Order of two Bloch levels at Γ in a monoclinic lattice with space group Pc

A particle in the infinite continuum has H = −∇² + V, with

V = −0.8 C₁ − 0.5 C₂ + 0.8 C₃ − 0.6 C₄
C₁ = cos x
C₂ = sin x
C₃ = cos x cos y
C₄ = sin(x − z) sin y

The coordinates are the phases bᵢ·r of the cell's reciprocal basis, so ∇² = ∂x² + 0.5∂x∂z + 1.25∂y² + 1.5∂z², with energies in units of ħ²b₁²/2m. Reciprocal vectors G = (h, j, l) have integer entries, and |G|² = h² + 0.5hl + 1.25j² + 1.5l².

At Bloch vector k = (0, 0, 0), sector A is even under (x, y, z) → (x, −y, z + π). Sector B is odd under (x, −y, z + π). Bound their lowest levels, E_A and E_B, and Δ = E_B − E_A.

Bounds are rounded outwards (lower ones down, upper ones up). Percentages, and bounds on Δ for this V, come from the printed numbers.

Term by term V ≥ −(0.8×1 + 0.5×1 + 0.8×1 + 0.6×1) = −2.7, and subdividing the cell proves V ≥ v = −1.89.

Sector A has symmetrized waves of kinetic energy 0, 1, 1, …, of which eleven are needed.

function | kinetic energy t | mean square
f₁ = 1 | 0 | 1
f₂ = cos x | 1 | 1/2
f₃ = sin x | 1 | 1/2
f₄ = cos y | 1.25 | 1/2
f₅ = cos x cos y | 2.25 | 1/4
f₆ = sin y sin z | 2.75 | 1/4
f₇ = sin(x − z) sin y | 3.25 | 1/4
f₈ = cos 2x | 4 | 1/2
f₉ = sin 2x | 4 | 1/2
f₁₀ = cos 2x cos y | 5.25 | 1/4
f₁₁ = sin(2x − z) sin y | 5.75 | 1/4

C₁f₁ = f₂
C₂f₁ = f₃
C₃f₁ = f₅
C₄f₁ = f₇
Vf₁ = −0.8 f₂ − 0.5 f₃ + 0.8 f₅ − 0.6 f₇
C₁f₂ = (1/2) f₁ + (1/2) f₈
C₂f₂ = (1/2) f₉
C₃f₂ = (1/2) f₄ + (1/2) f₁₀
C₄f₂ = −(1/2) f₆ + (1/2) f₁₁
Vf₂ = −0.4 f₁ + 0.4 f₄ + 0.3 f₆ − 0.4 f₈ − 0.25 f₉ + 0.4 f₁₀ − 0.3 f₁₁

So f₁ has energy θ = 0, and squared couplings (after normalization) w₂ = 0.8²/2 = 0.32, w₃ = 0.5²/2 = 0.125, w₅ = 0.8²/4 = 0.16 and w₇ = 0.6²/4 = 0.09. Orthogonal to f₁ and f₂, H ≥ t + v ≥ 1 − 1.89 = −0.89. So E = −1.07 is a lower bound if the Schur complement of H − E on f₁ and f₂ is nonnegative. Each other function lowers that by at most the product of its couplings over t + v − E, which leaves [[a, b], [b, c]], with
a = 1.07 − 0.125/0.18 − 0.16/1.43 − 0.09/2.43 ≥ 0.226
c = 1.035 − 0.08/0.43 − 0.0225/1.93 − 0.11125/3.18 − 0.04/4.43 − 0.0225/4.93 ≥ 0.788
b = −0.4
As a > 0 and ac ≥ b², E_A ≥ −1.07. From above, f₁ + u f₂ has energy (−0.8 u + 0.5 u²)/(1 + 0.5 u²), and u = 0.64 gives E_A ≤ −0.25.

Sector B starts at t = 1.25, 1.5, 1.5, …, of which 14 are needed.

function | t | mean square
g₁ = sin y | 1.25 | 1/2
g₂ = sin z | 1.5 | 1/2
g₃ = sin(x − z) | 2 | 1/2
g₄ = sin x sin y | 2.25 | 1/4
g₅ = cos x sin y | 2.25 | 1/4
g₆ = sin(2x − z) | 4.5 | 1/2
g₇ = sin 2y | 5 | 1/2
g₈ = sin 2x sin y | 5.25 | 1/4
g₉ = cos 2x sin y | 5.25 | 1/4
g₁₀ = cos x sin 2y | 6 | 1/4
g₁₁ = cos 2y sin z | 6.5 | 1/4
g₁₂ = sin(x − z) cos 2y | 7 | 1/4
g₁₃ = cos 2x sin 2y | 9 | 1/4
g₁₄ = sin(2x − z) cos 2y | 9.5 | 1/4

C₁g₁ = g₅
C₂g₁ = g₄
C₃g₁ = (1/2) g₁₀
C₄g₁ = (1/2) g₃ − (1/2) g₁₂
Vg₁ = −0.3 g₃ − 0.5 g₄ − 0.8 g₅ + 0.4 g₁₀ + 0.3 g₁₂
C₁g₅ = (1/2) g₁ + (1/2) g₉
C₂g₅ = (1/2) g₈
C₃g₅ = (1/4) g₇ + (1/4) g₁₃
C₄g₅ = −(1/4) g₂ + (1/4) g₆ + (1/4) g₁₁ − (1/4) g₁₄
Vg₅ = −0.4 g₁ + 0.15 g₂ − 0.15 g₆ + 0.2 g₇ − 0.25 g₈ − 0.4 g₉ − 0.15 g₁₁ + 0.2 g₁₃ + 0.15 g₁₄

Here θ = 1.25, and w₃ = 0.3² = 0.09, w₄ = 0.5²/2 = 0.125, w₅ = 0.8²/2 = 0.32, w₁₀ = 0.4²/2 = 0.08 and w₁₂ = 0.3²/2 = 0.045. Keeping g₁ and g₅, with E = −0.41 below 1.5 − 1.89:
a = 1.66 − 0.09/0.52 − 0.125/0.77 − 0.08/4.52 − 0.045/5.52 ≥ 1.298
c = 1.33 − 0.0225/0.02 − 0.0225/3.02 − 0.04/3.52 − 0.11125/3.77 − 0.01125/5.02 − 0.02/7.52 − 0.01125/8.02 ≥ 0.15
b = −0.4
As a > 0 and ac ≥ b², E_B ≥ −0.41. From above, g₁ + u g₅ has energy (1.25 − 0.8 u + 1.125 u²)/(1 + 0.5 u²), and u = 0.64 gives E_B ≤ 1.00.

So far −0.16 ≤ Δ ≤ 2.07, which leaves the order open. Now let P project on a sector's n functions of least kinetic energy, listed above or not. Ritz's upper bound ignores the rest. Schur's lower bound keeps the couplings to them, but lowers V to −1.89 among them. Aronszajn's lowers W = V + 1.89 ≥ 0 to WP(PWP)⁻¹PW, and also bounds the second level, which Temple's inequality needs.

sector | n | Ritz (upper) | Schur | Aronszajn | Temple | (upper − best lower)/splitting | time
A | 1 | 0.00 | −1.28 | −1.08 | no bound | 93% | 4 ms
A | 3 | −0.33 | −0.80 | −0.71 | no bound | 33% | 4 ms
A | 8 | −0.419 | −0.500 | −0.489 | −0.604 | 6.0% | 5 ms
A | 19 | −0.4644 | −0.4665 | −0.4664 | −0.4752 | 0.17% | 6 ms
A | 45 | −0.46566 | −0.46613 | −0.46611 | −0.46915 | 0.039% | 11 ms
A | 100 | −0.4660459 | −0.4660481 | −0.4660480 | −0.4660756 | 0.00018% | 25 ms
B | 1 | 1.25 | −0.40 | −0.40 | no bound | 142% | 4 ms
B | 3 | 1.25 | −0.25 | 0.02 | no bound | 106% | 5 ms
B | 7 | 0.79 | 0.53 | 0.60 | no bound | 16% | 5 ms
B | 17 | 0.732 | 0.681 | 0.686 | 0.043 | 4.0% | 6 ms
B | 38 | 0.7003 | 0.6960 | 0.6962 | 0.6004 | 0.35% | 9 ms
B | 85 | 0.696919 | 0.696889 | 0.696890 | 0.695537 | 0.0025% | 23 ms
B | 188 | 0.69689301 | 0.69689297 | 0.69689296 | 0.69688985 | 3.4×10⁻⁶% | 83 ms

Hence 1.16293887 ≤ Δ ≤ 1.16294101, and A is lower. Among all the levels at this k (uncertified), E_A is band 1 and E_B is band 3.

First-order perturbation theory gives Δ = 1.25. Second order gives 0 − 0.445/1 − 0.16/2.25 − 0.09/3.25 ≈ −0.5438 for A, which is provably too low, by about 6.7% of |Δ|. For B it gives 1.25 − 0.09/0.75 − 0.445/1 − 0.08/4.75 − 0.045/5.75 ≈ 0.6603, which is provably too low, by about 3.1% of |Δ|.

By Hellmann–Feynman, ⟨C⟩ is a level's slope in that term's amplitude. Every term has mean 0 in f₁ and g₁. The means in the converged states are uncertified, and the last column is proved.

term | mean in state A | in state B | Δ without the term
C₁ | 0.56 | 0.56 | [1.17, 1.18]
C₂ | 0.29 | 0.32 | [1.17, 1.18]
C₃ | −0.23 | −0.10 | [1.10, 1.11]
C₄ | 0.09 | 0.43 | [1.32, 1.33]